Onsager's bound for 72 ions in an anisotropic harmonic trap

72 classical point ions move in three dimensions: 50 of kind A (charge q = 1), 20 of kind B (charge q = 4) and 2 of kind C (charge q = 13). A pair at distance r has the energy qq′/r, and the trap gives each particle q(x² + y² + 2z²)/2. Enclose the lowest energy E₀.

Bounds are rounded outwards (lower ones down, upper ones up), and the balanced spring constants down. Gaps come from the printed bounds, and shares of the gap are rounded so that they add up.

Onsager's idea is to smear each charge over a ball of radius a. By Newton's theorem that can only lower the repulsions, and it adds the self-energy 3q²/(5a). The result is a charged fluid, whose energy is convex in its density, so it can't lie below the fluid's equilibrium.

The fluid. A uniform ellipsoid with charge Q = 156 cancels the trap if its semi-axes have the product 3Q/4 = 117 and its depolarizing factors are 1/4, 1/4 and 1/2. The semi-axes X, Y, Z = 5.96636, 5.96636, 3.28676 balance spring constants of 0.99999, 0.99999, 1.99999, just below the true ones, which keeps the bound valid. Its energy is 0.9Q² R_F(X², Y², Z²) = 21902.4 × 0.198291 ≈ 4343.05, with Carlson's elliptic integral.

Smearing also raises a particle's trap energy by (2/5)qa². The two costs are least at a³ = (3/4)q, when the ball has the fluid's density, and then total 0.9q²/a. The table uses the unrounded a.
kind | a | cost each | cost in all
A | 0.9086 | 0.99058 | 49.53
B | 1.4422 | 9.9844 | 199.69
C | 2.1363 | 71.19689 | 142.39
Subtracting 391.61 gives E₀ ≥ 3951.44.

The best of 300 numerical descents gives 3951.44 ≤ E₀ ≤ 3955.04. Smearing adds 65.27 to each of its second moments Σqx², which the table compares with the fluid's.
axis | fluid's edge | farthest particle | fluid's moment | crystal's | smeared crystal's
x | 5.97 | 4.97 | 1111 | 1046 | 1111
y | 5.97 | 5.27 | 1111 | 1045 | 1110
z | 3.29 | 2.77 | 337.0 | 272.6 | 337.9

Overlapping balls account for 14.2% of the gap (uncertified, from unrounded values): 60 AA pairs within 1.82, the closest at 1.39 (1.4%); 115 AB pairs within 2.35, the closest at 1.91 (6.0%); 24 AC pairs within 3.04, the closest at 2.64 (1.6%); 29 BB pairs within 2.88, the closest at 2.36 (4.1%); 14 BC pairs within 3.58, the closest at 3.14 (1.1%) and 1 CC pair within 4.27, the closest at 4.20 (under 0.1%). The rest is the smeared crystal's energy above the fluid's. Relative to the correlation energy, 388.0, by which the crystal undercuts the 4343.05 of the fluid, the gap is 0.93%. Other shapes, each at its best size, do no better:
smearing | lower bound | gap
hollow spheres | 3931.8 | 6.0%
Gaussian clouds | 3938.1 | 4.4%
balls of one radius, 1.504 | 3919.4 | 9.2%

By the virial theorem the trap holds a third of E₀, so in any ground state its energy is between 1317.14 and 1318.35.